Branching on symmetry in a 2-RDM bound: 8 electrons in 6 orbitals of propynal with its C3–H6 bond stretched to 2.35 Å

Propynal (C₃H₂O, SMILES C#CC=O, with its heavy atoms numbered from the left), with its C3–H6 bond stretched from 1.11 to 2.35 Å. It lies in the xy plane. Bond lengths in Å: C3–O 1.20. We keep 8 electrons in 6 atom-centred combinations of RHF/6-31G orbitals, and freeze the other 20. They are 1 = sp(O), 2 = sp(C3→H6), 3 = s(H6), 4 = pz(C3), 5 = pz(O), 6 = p(O).

H = Σ h_pq E_pq + ½ Σ (pq|rs)(E_pq E_rs − δ_qr E_ps), where E_pq = a_p†a_q + b_p†b_q, and a and b annihilate up and down electrons. Our bounds are for this finite model, defined by these rounded integrals, with h_pq = h_qp, (pq|rs) = (qp|rs) = (rs|pq) and all others zero. Repulsion integrals under 2 were replaced by their mean field. All energies are in millihartree.
h11 = −4617, h22 = −2895, h33 = −1803, h44 = −2831, h55 = −4300, h66 = −4298, h12 = 49, h13 = −15, h16 = −6, h23 = 2, h26 = −124, h36 = −8, h45 = −117
(11|11) = 890, (11|22) = 300, (11|33) = 160, (11|44) = 320, (11|55) = 754, (11|66) = 744, (22|22) = 665, (22|33) = 278, (22|44) = 558, (22|55) = 335, (22|66) = 343, (33|33) = 605, (33|44) = 226, (33|55) = 170, (33|66) = 175, (44|44) = 628, (44|55) = 365, (44|66) = 359, (55|55) = 815, (55|66) = 725, (66|66) = 798
(12|12) = 2, (14|14) = 3, (15|15) = 118, (16|16) = 115, (23|23) = 7, (24|24) = 52, (25|25) = 2, (26|26) = 5, (45|45) = 5, (46|46) = 2, (56|56) = 41
(11|12) = 5, (11|16) = −9, (11|23) = −11, (11|26) = −5, (11|36) = 7, (11|45) = −20, (22|12) = −7, (22|16) = 6, (22|23) = −15, (22|26) = −5, (22|36) = −2, (22|45) = −8, (33|13) = −4, (33|16) = 7, (33|23) = −7, (33|26) = −6, (33|36) = 11, (33|45) = −2, (44|12) = −4, (44|23) = −19, (44|26) = 2, (44|36) = −3, (44|45) = −6, (55|12) = −4, (55|16) = −2, (55|23) = −13, (55|36) = 6, (55|45) = −14, (66|12) = −4, (66|13) = 2, (66|16) = 2, (66|23) = −13, (66|36) = 7, (66|45) = −12
(12|16) = −6, (13|16) = 2, (14|15) = −10, (14|24) = −5, (15|24) = 5, (15|25) = −7, (15|35) = 3, (15|56) = 2, (16|26) = −7, (16|36) = 3, (24|25) = −3, (24|46) = −3, (24|56) = 3, (26|45) = 2

We want a narrow window on the energy E of the lowest singlet. Does symmetry help more than further positivity conditions? The variational 2-RDM (two-electron reduced density matrix) lower bound, or bootstrap, is a semidefinite program. Its unknowns are the one- and two-body moments (expectation values), and it minimizes ⟨H⟩ under conditions that the true state meets. The moments that it finds, the minimizer, need not be those of any state. They can be taken real, and averaged over spin rotations and the changes of orbitals' signs that leave H unchanged. We start with the sum rules ⟨N⟩ = 8, ⟨E_pq N⟩ = 8⟨E_pq⟩ and ⟨S²⟩ = 0, and with ⟨O†O⟩ ≥ 0 for every O that removes two electrons (the P condition), adds two (Q) or moves one (G). Our plan from the start is to branch on a symmetry. In the first step we compare that with some cheap conditions, and then we set a target for the gap. At each later step we try further conditions, going on to larger ones, up to a limit, if none gains much. We shortlist them by their results, and from that list keep the cheapest that meets the target, or else the cheapest that gains at least three quarters as much as the best.

For orbital 1, say, α1 = a1†a1, β1 = b1†b1, α1′ = 1 − α1, n1 = E11, m1 = 2 − n1, q1 = n1 − 1, S1 is its spin, and s1 projects on single occupation. A configuration lists the number of electrons in each orbital. The upper bound comes from a trial state, here the lowest singlet eigenvector, at −17625.091. Its main configurations, with their weights rounded down, are 211112 40.1%, 211022 19.4%, 221021 11.9%, 221111 6.4%, 202112 4.4%, 211202 3.9%. Numbers are computed in floating point unless they are called proved. Proved bounds are rounded outwards. Unproved energies and gains can be off by 1 in their last digit, as we round them so that they add up. Working uses the printed numbers, an expectation value given without working uses the unrounded moments, and a 0 may be a small number rounded.

Step 1. P, Q and G give −17629.163, which leaves a gap of 4.072. We show a few of the moments, rounded, in units of 10⁻⁴. We mostly pick ones that differ a lot from the trial state's, or that a test below depends on.
moment | meaning | trial state | minimizer
q4 | excess electrons in pz(C3) | −3303 | −3231
s4 | pz(C3) singly occupied | 5647 | 5708
S2·S4 | spin correlation of sp(C3→H6) and pz(C3) | 319 | 550
S2·S5 | spin correlation of sp(C3→H6) and pz(O) | −355 | −584
S3·S4 | spin correlation of s(H6) and pz(C3) | −343 | −575
E36 | an electron from p(O) to s(H6) | −3372 | −3382
E42² | a pair from sp(C3→H6) to pz(C3) | −216 | −366
Against the trial state, the minimizer changes the terms of H that move no electrons by −6.91. Among the others, it saves most on moving a pair from sp(C3→H6) to pz(C3) (−0.78).

To find the numbered tests, we scan thousands of simple inequalities at the minimizer, and pick a few that it breaks, favouring short ones with a large estimated gain.

(1) X = q4 + q5, the electrons in pz(C3) and pz(O) less 2, takes integer values, so X² ≥ X.
⟨X⟩ = ⟨q4 + q5⟩ = −3231 + 3312 = 81
⟨X²⟩ = ⟨2 − s4 − s5 + 2 q4q5⟩ = 20000 − 5708 − 5690 + 2(−4275) = 52
⟨½X(X − 1)⟩ = ½(52) − ½(81) = −14.5, which is impossible. The trial state gives 13.6.

Erdahl's T1 condition is ⟨O†O + OO†⟩ ≥ 0 for any sum O of products of three annihilators. The three-body terms cancel. Braces limit O to some orbitals. Three sets in braces give the orbitals for each of O's three factors. We can ask that a few orbitals have a positive reduced density matrix, with only the electron numbers and spins that the other orbitals can complete. Its higher moments are new unknowns, shared with any other condition on those orbitals.
A condition's cost is its number of Lagrange multipliers: one for an equation or inequality, and r(r + 1)/2 for each spin block with r rows, which makes 2034 for P, Q and G. Its least eigenvalue is that of its matrix at the current minimizer, in the moments' units, with a row for each distinct product of operators. Its gain is the rise in the bound when we add it and solve again. A density matrix has a row for each allowed state. Higher moments are chosen to make the least eigenvalue as large as possible, even where kept conditions share them.
To search for good orbitals for a type of condition, we estimate the gains of many choices, solve with up to three of the most promising, and list the best. Other candidates may just take the orbitals of a numbered test. In all we solve with 10 conditions, and list 5.
condition | cost | least eigenvalue | gain
density matrix of {4,5} | 15 | −3.8 | 0.103
T1 on {2,4,5} | 37 | −40 | 0.499
density matrix of {2,4,5} | 91 | −10 | 1.494
T1 on {4}{2,3,4,6}{2,3,5,6} | 211 | −77 | 1.089
density matrices of {2,3,4}, {2,4,5} and {3,4,5} | 273 | −10 | 1.873

Now consider symmetry. Every term of H changes the number of electrons in {4,5} by an even amount, so an eigenstate can be taken to have a definite parity there, which is that of the number of singly occupied orbitals.
{4,5} is even in the trial state, which requires −s4 + s5 = 0. The minimizer has ⟨−s4 + s5⟩ = −5708 + 5690 = −18, which shows that it mixes in the other parity.

We can add the density matrix of such a set with both parities, or branch: solve once with only its even states and once with only its odd ones, and take the lower of the two bounds.
orbitals | both parities | even | odd | gain
{4,5} | −17629.060 | −17628.300 | −17458.631 | 0.863
As planned, we branch on {4,5}, which gains less than the best of the conditions above, even though we put a low cap on their cost. The density matrix with both parities already gives 0.103 of that gain. Adding all of T1 instead would gain 2.644 at a cost of 2695. The odd branch is already above the trial state, so only the even one needs more work, and its gap is 3.209. We set a target of 1. From now on, a density matrix keeps only the states that can occur in that branch.

Step 2.
moment | meaning | trial state | minimizer
S2·S4 | spin correlation of sp(C3→H6) and pz(C3) | 319 | 448
S3·S4 | spin correlation of s(H6) and pz(C3) | −343 | −439
S3·S5 | spin correlation of s(H6) and pz(O) | 308 | 408
S4·S5 | spin correlation of pz(C3) and pz(O) | −4199 | −4258
E42² | a pair from sp(C3→H6) to pz(C3) | −216 | −358

T2 is like T1, but for products of a creator followed by two annihilators. The negative eigenvalues of the whole T1 matrix, over spin orbitals, add up to −774 in those units, with most weight on products of the orbitals 245 (15%), 234 (12%), 235 (8%) and 233 (7%). Those of T2 add up to −4633, led by 3†24 (4%), 2†23 (4%), 4†45 (4%) and 5†23 (4%).

(2) This tests the spins and occupations of sp(C3→H6), pz(C3) and pz(O) with the T1 operators u = b2a4a5 and v = a2b4a5, writing (u,v) for ⟨u†v + vu†⟩.
(u,u) = ⟨β2α4α5 + β2′α4′α5′⟩ = ⟨¼ + ¼ q2q4 + ¼ q2q5 + ¼ q4q5 − ⅓ S2·S4 − ⅓ S2·S5 + ⅓ S4·S5⟩ = 2500 + ¼(−1342) + ¼(1316) + ¼(−4266) − ⅓(448) − ⅓(−434) + ⅓(−4258) = 3
(v,v) = ⟨α2β4α5 + α2′β4′α5′⟩ = ⟨¼ + ¼ q2q4 + ¼ q2q5 + ¼ q4q5 − ⅓ S2·S4 + ⅓ S2·S5 − ⅓ S4·S5⟩ = 2500 + ¼(−1342) + ¼(1316) + ¼(−4266) − ⅓(448) + ⅓(−434) − ⅓(−4258) ≈ 2552
(u,v) = ⟨−a2†b4†b2a4⟩ = ⟨⅔ S2·S4⟩ = ⅔(448) ≈ 299
For O = 11u − v, (O,O) = 121(3) + 2552 − 22(299) = −3663, which is impossible. The trial state gives 1137.

(3) This tests the spins and occupations of sp(C3→H6), pz(C3) and pz(O) with the T2 operators u = b4†a4a5 and v = b2†a2a5.
(u,u) = ⟨α4β4′α5 + α4′β4α5′⟩ = ⟨½ s4 + ⅔ S4·S5⟩ = ½(5689) + ⅔(−4258) ≈ 5.8
(v,v) = ⟨α2β2′α5 + α2′β2α5′⟩ = ⟨½ s2 + ⅔ S2·S5⟩ = ½(6873) + ⅔(−434) ≈ 3147
(u,v) = ⟨−a2†b4†b2a4⟩ = ⟨⅔ S2·S4⟩ = ⅔(448) ≈ 299
For O = 13u − v, (O,O) = 169(5.8) + 3147 − 26(299) ≈ −3647, which is impossible. The trial state gives 1750.

(4) An odd number of electrons in s(H6) leaves a net spin. With Y = q3 and T = S3 + 2 S4 + 2 S5, Y + 2Tz is odd, so its square is at least 1, and averaging over rotations gives 3Y² + 4T² ≥ 3.
⟨Y²⟩ = ⟨1 − s3⟩ = 10000 − 8274 = 1726
⟨T²⟩ = ⟨¾ s3 + 3 s4 + 3 s5 + 4 S3·S4 + 4 S3·S5 + 8 S4·S5⟩ = ¾(8274) + 3(5689) + 3(5689) + 4(−439) + 4(408) + 8(−4258) = 6151.5
⟨3Y² + 4T² − 3⟩ = 3(1726) + 4(6151.5) − 30000 = −216, which is impossible. The trial state gives 599. Mixing in 216/815 ≈ 27% of the trial state would repair it, so alone it can close at most that much of the gap.

T2′ extends T2 by letting each of its two squares add its own single annihilators, on any of the same orbitals, to O. Doublet or quartet limits O to that spin. A triangle inequality says that the probabilities of an occupation pattern on three spin orbitals and of its opposite have a nonnegative sum.
We solve with 17 conditions, and list 10.
condition | cost | least eigenvalue | gain
(4) alone | 1 | – | 0.041
(2) with any coefficients | 3 | −32 | 0.346
density matrix of {2,4,5} | 33 | −34 | 0.707
T2 on {2,4}†{5}{2,4} | 46 | −45 | 0.375
quartet T1 on {1,2,3,4,5} | 55 | 4.3 | 0.000
(4) for every choice of orbitals | 60 | – | 0.041
T2′ on {1,2} | 81 | 2.0 | 0.000
density matrices of {2,3,4}, {2,4,5} and {3,4,5} | 146 | −34 | 1.166
T2 on {2,4,5}†{2,4}{4,5} | 276 | −73 | 0.535
all triangle inequalities | 440 | 0.35 | 0.000
We keep the density matrices of {2,3,4}, {2,4,5} and {3,4,5}, and the gap falls to 2.043.

Step 3.
moment | meaning | trial state | minimizer
m6 | holes in p(O) | 2404 | 2473
S4·S6 | spin correlation of pz(C3) and p(O) | −11 | −27
S5·S6 | spin correlation of pz(O) and p(O) | 10 | 28
E26 | an electron from p(O) to sp(C3→H6) | 4139 | 4184
E42² | a pair from sp(C3→H6) to pz(C3) | −216 | −264

The negative eigenvalues of T1 add up to −304, led by 233 (10%), 224 (9%), 335 (9%) and 446 (7%). Those of T2 add up to −2224, led by 3†24 (4%), 2†35 (4%), 6†23 (3%) and 5†46 (3%).

We solve with 16 conditions, and list 9.
condition | cost | least eigenvalue | gain
density matrix of {2,4,5} | 33 | 0 | 0.000
density matrix of {2,3,6} | 91 | −1.3 | 0.230
density matrix of {2,4,5,6} | 161 | −4.6 | 1.152
T2 on {4,5}†{2,3,6}{2,3,6} | 192 | −24 | 0.226
quartet T1 | 210 | 0.11 | 0.000
T1 on {1,2,3,6} | 220 | −8.9 | 0.045
density matrices of {1,2,3}, {1,3,6} and {2,3,6} | 273 | −1.3 | 0.263
T2 on {1,2,3,6}†{2,3}{4,5} | 664 | −22 | 0.323
quartet T2 on {2,4,5,6}†{2,4,5,6}{3,4,5,6} | 820 | −23 | 0.711
The last addition has cut the gain of the density matrix of {2,4,5} from 0.707 to 0.000. We keep the density matrix of {2,4,5,6}, and the gap falls to 0.891.

That meets the target. Without branching, the same additions and the density matrix of {4,5} with both parities would leave 0.930. For comparison, the even branch would leave 1.232 with all of T1 at a cost of 2695, or 0.109 with all of T2′ at a cost of 30201.

For the conditions that we kept, the Lagrange multipliers write H as a constant plus terms with nonnegative expectation values (a sum-of-squares certificate, too long to print). Rounding them and the trial state, checking in exact arithmetic and rounding the result outwards proves that the odd branch is at least −17458.632, and that −17625.982 ≤ E ≤ −17625.090.
Evaluating the certificate in the trial state shows where the remaining gap is, rounded so as to add up: 0.060 in P, 0.148 in Q, 0.465 in G, 0.098 in the density matrices of {2,3,4}, {2,4,5} and {3,4,5} and 0.120 in the density matrix of {2,4,5,6}. The other condition has under 0.001.